The saturation field of the spin-1 Heisenberg J₁–J₂–J₃ chain

Each site n ∈ ℤ has a spin Sₙ of length 1 (ħ = 1), and

H = H₀ − h Sᶻ_total, with H₀ = Σₙ [Sₙ·Sₙ₊₁ + Sₙ·Sₙ₊₂ + Sₙ·Sₙ₊₃].

Bracket h_sat, the least h at which the polarized state is a ground state.

Upper bounds are rounded up.

The polarized state has ⟨H₀⟩ = 3 per site. A magnon (one spin lowered by a step) of momentum k costs h + T(k), with T(k) = −6 + 2 cos k + 2 cos 2k + 2 cos 3k.

With u = cos k, h + T = h + 8u³ + 4u² − 4u − 8. This is h at k = 0 and h − 8 at k = π. Over all k, the largest root in h occurs at k ≈ 0.412π. Below it a magnon lowers the energy, so h_sat ≥ h₁ = (196 + 14√7)/27 ≈ 8.63113.

For each spin let ν = s − Sᶻ and β = S⁺/√(2s). Then, summing the quadratic form over sites, H = const + β†(h + T)β + V, with

V = Σₙ [νₙνₙ₊₁ + νₙνₙ₊₂ + νₙνₙ₊₃ + (h − 6) νₙ(νₙ − 1)/2].

Every part is nonnegative at h₁, so h_sat = h₁ exactly.

For comparison, H is the sum of the translates of

K = (1/3) (S₁·S₂ + S₂·S₃ + S₃·S₄) + (1/2) (S₁·S₃ + S₂·S₄) + S₁·S₄ − h[(1/4) (Sᶻ₁ + Sᶻ₂ + Sᶻ₃ + Sᶻ₄)],

whose polarized state lies below all its states with 1, 2, 3 and 4 magnons beyond h ≈ 11.4154, 9.429, 7.335 and 5.882 respectively (no larger number needs more than the highest of these), so h_sat ≤ 11.416. Adding to K the best terms that cancel between translates gives 8.63114.

With coupling g on Sₙ·Sₙ₊₃, the cluster S₁…S₅ confirms each h₁ as h_sat to 0.00001:

g | h₁ | reached at
−1 | (70 + 26√13)/27 ≈ 6.0646 | k ≈ 0.643π
0.25 | (305 + 13√13)/54 ≈ 6.5162 | k ≈ 0.521π
0.5 | (172 + 7√7)/27 ≈ 7.0563 | k ≈ 0.466π
1.5 | 10.4462 | k ≈ 0.388π
2 | (494 + 31√31)/54 ≈ 12.3445 | k ≈ 0.376π
3 | 16.2363 | k ≈ 0.362π